Lowest level of a quantum-well structure with 100 meV barriers

In this cross-section the outer rectangles reach to infinity. The inner columns are 3, 5 and 5 nm wide, and the inner rows, from the top, 6, 4 and 6 nm high.

  1    2    3    4    5
  6   [7]  [8]  [9]  10
 11  [12]  13   14   15
[16] [17] [18] [19]  20
 21   22   23  [24]  25

Brackets mark the well material, with V = 0 and effective mass m = 0.06. Elsewhere V = 100 meV and m = 0.067. Bound the lowest level E of −∇·c∇ + V in the plane, where c = (38.1/m) meV·nm², and its binding energy below the continuum of the quantum wells. Where is the coarse lower bound's slack?

Bounds, including those on the binding energy, are rounded outwards (lower ones down, upper ones up). Gaps and binding energies come from the printed bounds.

In meV and nm, c = 635.0 in the well and 568.7 outside. Motion along any one column or row costs at least that line's one-dimensional lowest level ε.

line | well widths | ε ≥
column 1, 6, 11, 16, 21 | 6 nm | 45.4
column 2, 7, 12, 17, 22 | 16 nm | 13.6
column 3, 8, 13, 18, 23 | 6 nm and 6 nm | 38.5
column 4, 9, 14, 19, 24 | 6 nm and unbounded | 0
column 5, 10, 15, 20, 25 | no well | 100
row 1, 2, 3, 4, 5 | no well | 100
row 6, 7, 8, 9, 10 | 13 nm | 18.3
row 11, 12, 13, 14, 15 | 3 nm | 73.9
row 16, 17, 18, 19, 20 | unbounded | 0
row 21, 22, 23, 24, 25 | 5 nm | 53.3

The outermost lines put the continuum's edge between 45.4938 and 45.4939. With ε as the potential along the other axis, and the smaller c throughout, the adiabatic bound is E ≥ 33.0 by columns and 32.4 by rows. Hard walls around a 6 nm strip give E ≤ 635.0×π²/36 ≤ 174.1, too high to show binding.

Hersch's method gives each shared border its own number p, and adds p∫ψ² over that border to the energy on one side and −p∫ψ² on the other, which changes nothing in total. Each rectangle then separates into intervals with these Robin coefficients at their ends (c∂ψ/∂n + pψ = 0), and E is at least the lowest rectangle's level. The table gives each interval's two coefficients and its ground state, with rounded constants and coordinates measured within the rectangle, and adds up the exact levels, each rounded down.

rectangle | x ends: ground state | y ends: ground state | level ≥
1 | (open, −118): exp(0.208x) | (−138, open): exp(−0.243y) | 100 − 24.5 − 33.5 = 42.0
2 | (118, −48): cos(0.145x − 0.96) | (−200, open): exp(−0.352y) | 100 + 11.8 − 70.4 = 41.4
3 | (48, 42): cos(0.172x − 0.46) | (−206, open): exp(−0.362y) | 100 + 16.8 − 74.7 = 42.1
4 | (−42, 140): sin(0.112(5−x) + 0.43) | (−192, open): exp(−0.338y) | 100 + 7.1 − 64.9 = 42.2
5 | (−140, open): exp(−0.246x) | (−116, open): exp(−0.204y) | 100 − 34.5 − 23.7 = 41.8
6 | (open, −154): exp(0.271x) | (−100, 138): sinh(0.167(6−y) + 0.85) | 100 − 41.8 − 16.0 = 42.2
7 | (154, −10): cos(0.241x − 0.79) | (−54, 200): sin(0.0886(6−y) + 0.27) | 36.8 + 4.9 = 41.7
8 | (10, 56): cos(0.137x − 0.11) | (44, 206): sin(0.216(6−y) + 0.59) | 11.9 + 29.5 = 41.4
9 | (−56, 200): sin(0.113(5−x) + 0.34) | (72, 192): cos(0.230y − 0.46) | 8.0 + 33.5 = 41.5
10 | (−200, open): exp(−0.352x) | (−6, 116): cos(0.146y + 0.072) | 100 − 70.4 + 12.1 = 41.7
11 | (open, −84): exp(0.148x) | (−154, 100): cosh(0.284(4−y) + 0.72) | 100 − 12.5 − 46.0 = 41.5
12 | (84, 66): cos(0.272x − 0.45) | (−56, 54): cosh(0.0912(4−y) + 1.7) | 47.0 − 5.3 = 41.7
13 | (−66, 46): cosh(0.132(5−x) + 0.71) | (−118, −44): cosh(0.291(4−y) − 0.27) | 100 − 10.0 − 48.3 = 41.7
14 | (−46, 146): sin(0.105(5−x) + 0.39) | (−142, −72): cosh(0.337(4−y) − 0.40) | 100 + 6.3 − 64.6 = 41.7
15 | (−146, open): exp(−0.257x) | (−74, 6): cosh(0.192(4−y) + 0.055) | 100 − 37.5 − 21.1 = 41.4
16 | (open, −36): exp(0.0567x) | (180, 154): cos(0.262y − 0.82) | −2.1 + 43.5 = 41.4
17 | (36, 0): cos(0.134(3−x)) | (184, 56): cos(0.218y − 0.93) | 11.3 + 30.2 = 41.5
18 | (0, 36): cos(0.102x) | (136, 118): cos(0.235y − 0.74) | 6.5 + 35.0 = 41.5
19 | (−36, 204): sin(0.154(5−x) + 0.45) | (54, 142): cos(0.204y − 0.39) | 15.0 + 26.4 = 41.4
20 | (−204, open): exp(−0.359x) | (28, 74): cos(0.162y − 0.30) | 100 − 73.2 + 14.9 = 41.7
21 | (open, −26): exp(0.0457x) | (open, −180): exp(0.317y) | 100 − 1.2 − 57.0 = 41.8
22 | (26, −20): cos(0.0435x − 0.81) | (open, −184): exp(0.324y) | 100 + 1.0 − 59.6 = 41.4
23 | (20, −102): cosh(0.213x + 0.17) | (open, −136): exp(0.239y) | 100 − 25.8 − 32.6 = 41.6
24 | (102, 180): cos(0.270x − 0.54) | (open, −54): exp(0.0850y) | 46.1 − 4.6 = 41.5
25 | (−180, open): exp(−0.317x) | (open, −28): exp(0.0492y) | 100 − 57.0 − 1.4 = 41.6

Hence E ≥ 41.4, set by rectangles 2, 8, 15, 16, 19 and 22. Subdividing tightens this. Each row below uses the optimal p on its grid for the lower bound, and Rayleigh–Ritz with piecewise biquadratic functions for the upper one. Those end in exponential tails.

parts per inner side | per open side | numbers p | lower | upper | gap/binding | time
1 | 1 | 40 | 41.62 | 45.35 | 125% | 6 ms
2 | 2 | 180 | 42.26 | 43.31 | 35% | 20 ms
4 | 4 | 760 | 42.45 | 42.56 | 3.7% | 50 ms
8 | 8 | 3120 | 42.489 | 42.504 | 0.50% | 0.2 s
16 | 17 | 13284 | 42.4985 | 42.5017 | 0.11% | 1.3 s

It binds by 2.9921 to 2.9954 meV (the table divides by the first), where the adiabatic bound allows 12.5 and the certificate 4.1.

With undivided rectangles, the best p makes all 25 levels equal, and their Lagrange multipliers act as probabilities. On the best trial state the 25 inequalities have a total slack of 42.5017 − 41.62 ≈ 0.88. The shares, uncertified, are:

rectangle | multiplier | trial probability | slack
16 | 24.2% | 23.8% | 7.6%
18 | 14.8% | 15.2% | 8.3%
17 | 9.2% | 9.8% | 5.0%
19 | 7.6% | 8.3% | 4.6%
24 | 7.4% | 5.9% | 11.5%
8 | 4.9% | 4.8% | 2.3%
11 | 4.5% | 4.7% | 19.5%
13 | 4.3% | 4.5% | 3.8%
12 | 4.6% | 4.0% | 3.9%
21 | 3.6% | 3.5% | 0.8%
23 | 3.3% | 3.4% | 19.1%
7 | 2.5% | 2.4% | 2.4%
9 | 2.1% | 2.2% | 0.4%
14 | 1.5% | 1.8% | 0.2%
22 | 1.1% | 1.3% | 1.1%
6 | 1.0% | 1.1% | 6.8%
25 | 1.3% | 1.0% | 1.5%
20 | 0.7% | 0.9% | 0.3%
the other seven together | 1.4% | 1.4% | 0.9%